Order of two Bloch levels at Γ in a simple cubic lattice with space group Pn3̄m

A particle in the infinite continuum has H = −∇² + V, with

V = −0.1 C₁ − 0.6 C₂ + 0.1 C₃
C₁ = cos(x + y) − cos(x − y) + cyclic
C₂ = cos x cos y cos z
C₃ = sin 3x sin y + sin 3x sin z + cyclic

Lengths are in units of a/2π and energies of (2πħ/a)²/2m, for a cube of side a. Reciprocal vectors G = (h, j, l) have integer entries, and |G|² = h² + j² + l².

At Bloch vector k = (0, 0, 0), sector A is even under (x, y, z) → (−x, y + π, z + π) and (x, −z + π, −y + π), and odd under (x + π, −y, z + π). Sector B is even under (−y + π, −x + π, z) and (x, z, y), and odd under (−x, y + π, z + π). Bound their lowest levels, E_A and E_B, and Δ = E_B − E_A. “+ cyclic” adds the two images, under x → y → z → x, of all the terms before it in its sum.

Bounds are rounded outwards (lower ones down, upper ones up), and each term in a sum's upper bound is rounded up. Percentages, and bounds on Δ for this V, come from the printed numbers.

Term by term V ≥ −(0.1×6 + 0.6×1 + 0.1×6) = −1.8, and subdividing the cell proves V ≥ v = −0.613.

Sector A has symmetrized waves of kinetic energy 1, 2, 3, …, of which eight are needed.

function | kinetic energy t | mean square
f₁ = cos x | 1 | 1/2
f₂ = cos y cos z | 2 | 1/4
f₃ = cos x sin y sin z | 3 | 1/8
f₄ = sin 2x sin y + sin 2x sin z | 5 | 1/2
f₅ = cos 2x cos y cos z | 6 | 1/8
f₆ = cos x sin 3y sin z + cos x sin y sin 3z | 11 | 1/4
f₇ = sin 2x sin 3y + sin 2x sin 3z | 13 | 1/2
f₈ = sin 4x sin y + sin 4x sin z | 17 | 1/2

C₁f₁ = −2 f₃ − f₄
C₂f₁ = (1/2) f₂ + (1/2) f₅
C₃f₁ = (1/2) f₄ + f₆ + (1/2) f₇ + (1/2) f₈
Vf₁ = −0.3 f₂ + 0.2 f₃ + 0.15 f₄ − 0.3 f₅ + 0.1 f₆ + 0.05 f₇ + 0.05 f₈

So f₁ has energy θ = 1, and squared couplings (after normalization) w₂ = 0.3²/2 = 0.045, w₃ = 0.2²/4 = 0.01, w₄ = 0.15² = 0.0225, w₅ = 0.3²/4 = 0.0225, w₆ = 0.1²/2 = 0.005, w₇ = 0.05² = 0.0025 and w₈ = 0.05² = 0.0025. Orthogonal to f₁, H ≥ t + v ≥ 2 − 0.613 = 1.387. By the Schur complement, any E below 1.387 with Σ w/(t + v − E) ≤ θ − E is a lower bound. At E = 0.88 the sum is 0.045/0.507 + 0.01/1.507 + 0.0225/3.507 + 0.0225/4.507 + 0.005/9.507 + 0.0025/11.507 + 0.0025/15.507 ≤ 0.089 + 0.007 + 0.007 + 0.005 + 0.001 + 0.001 + 0.001 = 0.111, and θ − E = 0.12, so E_A ≥ 0.88. Temple's inequality, with variance Σw = 0.11 and the second level at least 1.387, gives 1 − 0.11/0.387 ≥ 0.71. V averages 0 in f₂, so f₁ + u f₂ has energy (1 − 0.3 u + u²)/(1 + 0.5 u²), and u = 0.29 gives E_A ≤ 0.96.

Sector B starts at t = 1, 3, 5, …, of which eight are needed.

function | t | mean square
g₁ = sin x + sin y + sin z | 1 | 3/2
g₂ = sin x sin y sin z | 3 | 1/8
g₃ = cos 2x sin y + cos 2x sin z + cyclic | 5 | 3/2
g₄ = sin 2x cos y cos z + cyclic | 6 | 3/8
g₅ = sin 3x + sin 3y + sin 3z | 9 | 3/2
g₆ = sin 3x sin y sin z + cyclic | 11 | 3/8
g₇ = sin 3x cos 2y + sin 3x cos 2z + cyclic | 13 | 3/2
g₈ = cos 4x sin y + cos 4x sin z + cyclic | 17 | 3/2

C₁g₁ = −2 g₁ − 6 g₂ + g₃
C₂g₁ = (1/2) g₄
C₃g₁ = (1/2) g₃ + g₅ + 2 g₆ − (1/2) g₇ − (1/2) g₈
Vg₁ = 0.2 g₁ + 0.6 g₂ − 0.05 g₃ − 0.3 g₄ + 0.1 g₅ + 0.2 g₆ − 0.05 g₇ − 0.05 g₈

Here θ = 1 + 0.2 = 1.2, and w₂ = 0.6²/12 = 0.03, w₃ = 0.05² = 0.0025, w₄ = 0.3²/4 = 0.0225, w₅ = 0.1² = 0.01, w₆ = 0.2²/4 = 0.01, w₇ = 0.05² = 0.0025 and w₈ = 0.05² = 0.0025. E must stay below 3 − 0.613 = 2.387. At E = 1.166 the sum is 0.03/1.221 + 0.0025/3.221 + 0.0225/4.221 + 0.01/7.221 + 0.01/9.221 + 0.0025/11.221 + 0.0025/15.221 ≤ 0.0246 + 0.0008 + 0.0054 + 0.0014 + 0.0011 + 0.0003 + 0.0002 = 0.0338, and θ − E = 0.034, so E_B ≥ 1.166. Temple's inequality, with variance Σw = 0.08, gives 1.2 − 0.08/1.187 ≥ 1.132. V averages 0 in g₂, so g₁ + u g₂ has energy (1.2 + 0.1 u + 0.25 u²)/(1 + (1/12) u²), and u = −0.33 gives E_B ≤ 1.184.

So far 0.206 ≤ Δ ≤ 0.304, which already puts A lower. Now let P project on a sector's n functions of least kinetic energy, listed above or not. Ritz's upper bound ignores the rest. Schur's lower bound keeps the couplings to them, but lowers V to −0.613 among them. Aronszajn's lowers W = V + 0.613 ≥ 0 to WP(PWP)⁻¹PW, and also bounds the second level, which Temple's inequality needs.

sector | n | Ritz (upper) | Schur | Aronszajn | Temple | (upper − best lower)/splitting | time
A | 1 | 1.000 | 0.890 | 0.904 | 0.793 | 41% | 4 ms
A | 3 | 0.953 | 0.939 | 0.940 | 0.901 | 5.5% | 4 ms
A | 7 | 0.9426 | 0.9415 | 0.9415 | 0.9324 | 0.47% | 5 ms
A | 17 | 0.94175 | 0.94157 | 0.94157 | 0.93929 | 0.077% | 5 ms
A | 40 | 0.94157766 | 0.94157728 | 0.94157728 | 0.94156856 | 0.00016% | 9 ms
B | 1 | 1.200 | 1.166 | 1.167 | 1.135 | 14% | 4 ms
B | 3 | 1.1831 | 1.1747 | 1.1749 | 1.1572 | 3.5% | 4 ms
B | 7 | 1.17633 | 1.17593 | 1.17594 | 1.17375 | 0.17% | 4 ms
B | 16 | 1.17596066 | 1.17596009 | 1.17596009 | 1.17595297 | 0.00024% | 5 ms

Hence 0.23438243 ≤ Δ ≤ 0.23438338, and A is lower. Among all the levels at this k (uncertified), E_A is shared by bands 4 to 6 and E_B is band 7.

First-order perturbation theory gives Δ = 0.2. Second order gives 1 − 0.045/1 − 0.01/2 − 0.0225/4 − 0.0225/5 − 0.005/10 − 0.0025/12 − 0.0025/16 ≈ 0.93901 for A, which is provably too low, by about 1.1% of |Δ|. For B it gives 1.2 − 0.03/2 − 0.0025/4 − 0.0225/5 − 0.01/8 − 0.01/10 − 0.0025/12 − 0.0025/16 ≈ 1.17726, which is provably too high, by about 0.55% of |Δ|.

With λV in place of V, the two unrounded second-order sums predict Δ ≈ 0.2 λ + 0.03825 λ².

λ | predicted | certified Δ
−1 | −0.162 | [−0.162, −0.161]
0.25 | 0.0524 | [0.0523, 0.0524]
0.5 | 0.110 | [0.109, 0.110]
1 | 0.238 | [0.234, 0.235]
2 | 0.553 | [0.514, 0.515]
4 | 1.41 | [1.09, 1.10]